Delsarte–Yudin bounds for 52 quaternionic lines on ℍP² with the Riesz repulsion 1/√r

N = 52 lines in quaternionic 3-space act as classical particles. Unit vectors x and y have the distance r = √(1 − |⟨x,y⟩|²). The energy E sums 1/√r over all 1326 pairs, and E₀ is its minimum.

Bounds are rounded outwards (lower ones down, upper ones up). Gaps come from the printed bounds, and shares of the gap are rounded so that they add up.

With t = |⟨x,y⟩|², a pair has f(t) = 1/(1 − t)^(1/4). The zonal polynomials of ℍP² are P₁ = (3t − 1)/2, P₂ = (28t² − 21t + 3)/10, P₃ = (30t³ − 36t² + 12t − 1)/5, P₄ = (99t⁴ − 165t³ + 90t² − 18t + 1)/7, … By the addition theorem, each structure factor S_k = 1 + (1/26) Σ_pairs P_k(t) is a sum of squares. For h = Σ c_k P_k,
E = 1352 c₀ − 26 h(1) + Σ_pairs (f − h) + 26 Σ_(k≥1) c_k S_k,
so E₀ ≥ 1352 c₀ − 26 h(1) if h ≤ f and c₁, c₂, … ≥ 0.

Where should h touch f? The uniform moments are ⟨t^j⟩ = 1/3, 1/7, 1/14, 5/126, … If S₁ to S_m vanished, a particle's 51 partners would have Σ t^j = 52⟨t^j⟩ − 1 = 49/3, 45/7, 19/7, 67/63, … up to j = m. Rule m, the Gauss or Radau quadrature for these sums, puts w partners at each root t of a polynomial. As f's derivatives are nonnegative, its Hermite interpolant there is an h ≤ f. Each has c_k ≥ 0, and proves E₀ ≥ 26 Σ w f. The last column is the rule's own 1 + Σ w P_(m+1)(t), which no real configuration can make negative. All entries are calculated from the unrounded t and w.
m | polynomial | t (w) | f(t) | lower bound | S_(m+1)
1 | 153t − 49 | 0.320 (51) | 1.101 | 1460.3 | −3.4
2 | t(343t − 135) | 0 (9.5), 0.394 (41.5) | 1.000, 1.133 | 1469.72 | −1.1
3 | 1036t² − 567t + 51 | 0.113 (18.08), 0.434 (32.92) | 1.031, 1.153 | 1471.175 | 1.5
At m = 4, the rule has a root outside (0, 1). Rule 3 has S₅ = 1.5, S₆ = 0.47, S₇ = 1.1, S₈ = 1.2, S₉ = 0.93, and nothing negative up to k = 16, so by duality those degrees add nothing.

For an explicit h of degree 3, round the nodes to 0.1, 0.1, 0.45, 0.45 (doubled where h is tangent). Calculated unrounded and shown to 6 decimals, f's divided differences are
order 0: 1.02669, 1.02669, 1.161206, 1.161206
order 1: 0.285192, 0.384332, 0.527821
order 2: 0.283257, 0.40997
order 3: 0.362037
h = 1.02669 + 0.285192(t − 0.1) + 0.283257(t − 0.1)² + 0.362037(t − 0.1)²(t − 0.45)
= 0.999374 + 0.264744t + 0.047933t² + 0.362037t³
= 1.12033 + 0.321141 P₁ + 0.172278 P₂ + 0.060339 P₃.
Here f − h = (t − 0.1)²(t − 0.45)² f⁽⁴⁾(ξ)/24 ≥ 0, h(1) = 1.674088 and E₀ ≥ 1471.15.

The best of 945 numerical descents has, numerically, 52 inequivalent sites, with t from 0.002 to 0.528. Its verified energy gives 1471.175 ≤ E₀ ≤ 1471.383. Random positions average 1488.84, so the correlation energy (the amount that the upper bound saves) is 17.46. Relative to the correlation energy, the gap is 63% at degree 1, 9.5% at 2 and 1.2% at 3.

Of the remaining gap of 0.208, Σ (f − h) supplies 84.0% (all shares are uncertified, and from unrounded values). Here the trial's pairs are assigned to the relaxed optimum's nearest shell in t:
r | partners, relaxed | partners, trial | share of gap
0.752 | 32.9 | 33.27 | 52.5%
0.942 | 18.1 | 17.73 | 31.5%
The S_k supply 16.0%. Forbidding P_k at degree 3 adds the last column to the relative gap. A 0 means zero within the solvers' tolerance.
k | c_k | relaxed S_k | trial S_k | share of gap | loss
1 | 0.320 | 0 | 2.2×10⁻⁶ | under 0.1% | 616%
2 | 0.170 | 0 | 0.00041 | 0.9% | 62%
3 | 0.0591 | 0 | 0.020 | 15.1% | 8.3%

No slack term can exceed the gap, so a ground state has every r ≥ 0.33 (by interval bounds on the last f − h; the trial's least is 0.687) and S₁ ≤ 0.208/(26c₁) ≤ 0.025.